The magnetization curve of the spin-(1, 5/2) XXZ chain

Each cell n ∈ ℤ has spins aₙ and bₙ of lengths 1 and 5/2 (ħ = 1), and

H = H₀ − h Sᶻ_total, with H₀ = Σₙ [aˣₙbˣₙ + aʸₙbʸₙ + bˣₙaˣₙ₊₁ + bʸₙaʸₙ₊₁ − 0.5 (aᶻₙbᶻₙ + bᶻₙaᶻₙ₊₁)].

Bound M, the ground state's Sᶻ per cell, for h ≥ 0.

Bounds on energies, M and h are rounded outwards (lower ones down, upper ones up). Widths come from the printed bounds.

Let e(h) be the ground-state energy per cell. At h = 1, the translates of

K = 0.4 (aˣ₁bˣ₁ + aʸ₁bʸ₁) + 0.6 (aˣ₂bˣ₂ + aʸ₂bʸ₂) + bˣ₁aˣ₂ + bʸ₁aʸ₂ − 0.3 aᶻ₁bᶻ₁ − 0.2 aᶻ₂bᶻ₂ − 0.5 bᶻ₁aᶻ₂ − aᶻ₂ − 0.7 bᶻ₁ − 0.3 bᶻ₂

add up to H. The lowest sectors of K begin at −6.269 for total Sᶻ = 3 (27 states), −6.372 for 4 (18), −6.375 for 5 (10) and −6.262 for 6 (4). So e(1) ≥ −6.375.

Below, L ≤ e comes in the same way from clusters of up to six spins, with optimized weights. These are separate certificates, which are not printed, and L(1) = −6.34 improves on the bound from K. A matrix-product state with ⟨H₀⟩ ≤ ε and magnetization m (both rounded safely) gives e ≤ U = ε − hm, rounded up. Reversing all spins shows that M ≥ 0 for h > 0. A ground state at h is a trial state at h′, so (h′ − h)M ≤ U(h) − L(h′), and the best h′ on each side gives the last column. A cluster certificate proves M = 3.5 for h > 1.501.

h | ε | m | U | L | proved M
0 | −5.1111 | 0.0001 | −5.1111 | −5.151 | within ±0.47
0.2 | −5.0618 | 0.494 | −5.1606 | −5.204 | 0.04 to 0.94
0.4 | −4.9165 | 0.9791 | −5.3081 | −5.347 | 0.52 to 1.42
0.6 | −4.6819 | 1.4489 | −5.5512 | −5.592 | 1.02 to 1.87
0.8 | −4.3656 | 1.9011 | −5.8864 | −5.925 | 1.47 to 2.27
1 | −3.9729 | 2.3376 | −6.3105 | −6.34 | 1.92 to 2.68
1.2 | −3.5015 | 2.7661 | −6.8208 | −6.846 | 2.40 to 3.07
1.4 | −2.9328 | 3.2031 | −7.4171 | −7.434 | 2.85 to 3.42
1.6 | −2.5 | 3.5 | −8.1 | −8.1 | 3.5

The trial magnetization rises at every step of this grid until it saturates.

At h = 0.8, the rows 0.6 and 1 give (−5.592 + 5.8864)/0.2 ≤ M ≤ (−5.8864 + 6.34)/0.2. That interval depends on the cluster (a run of sites in the order a₁, b₁, a₂, …) as follows. The row a₁…b₂ beats the −6.375 of K on the same cluster, because K has simple weights in place of the optimal ones.

best of up to three clusters of each length, by the sum of both L | L(0.6) | L(1) | M(0.8) | width, as a part of saturation | time
b₁a₂b₂ | −5.653 | −6.41 | 1.16 to 2.62 | 42% | 0.05 s
a₁…b₂ | −5.638 | −6.37 | 1.24 to 2.42 | 34% | 0.09 s
b₁…b₃ | −5.596 | −6.353 | 1.45 to 2.34 | 25% | 0.5 s
first table (up to 6 spins) | −5.592 | −6.34 | 1.47 to 2.27 | 23% | 2 s

The rounded table can't prove an exactly flat plateau, but it limits how wide one can be. A state of magnetization M has ⟨H₀⟩ ≥ L + hM for every row of the first table. To be a ground state it must lie at or below every trial energy, which is possible only between the fields listed here for chosen values of M.

M | ⟨H₀⟩ ≥ | lowest h | highest h
1/2 | −5.104 | (−5.104 + 5.1111)/(0.5 − 0.0001) ≥ 0.01 | (−4.9165 + 5.104)/(0.9791 − 0.5) ≤ 0.40
3/2 | −4.692 | (−4.692 + 4.9165)/(1.5 − 0.9791) ≥ 0.43 | (−4.3656 + 4.692)/(1.9011 − 1.5) ≤ 0.82
5/2 | −3.84 | (−3.84 + 4.3656)/(2.5 − 1.9011) ≥ 0.87 | (−3.5015 + 3.84)/(2.7661 − 2.5) ≤ 1.28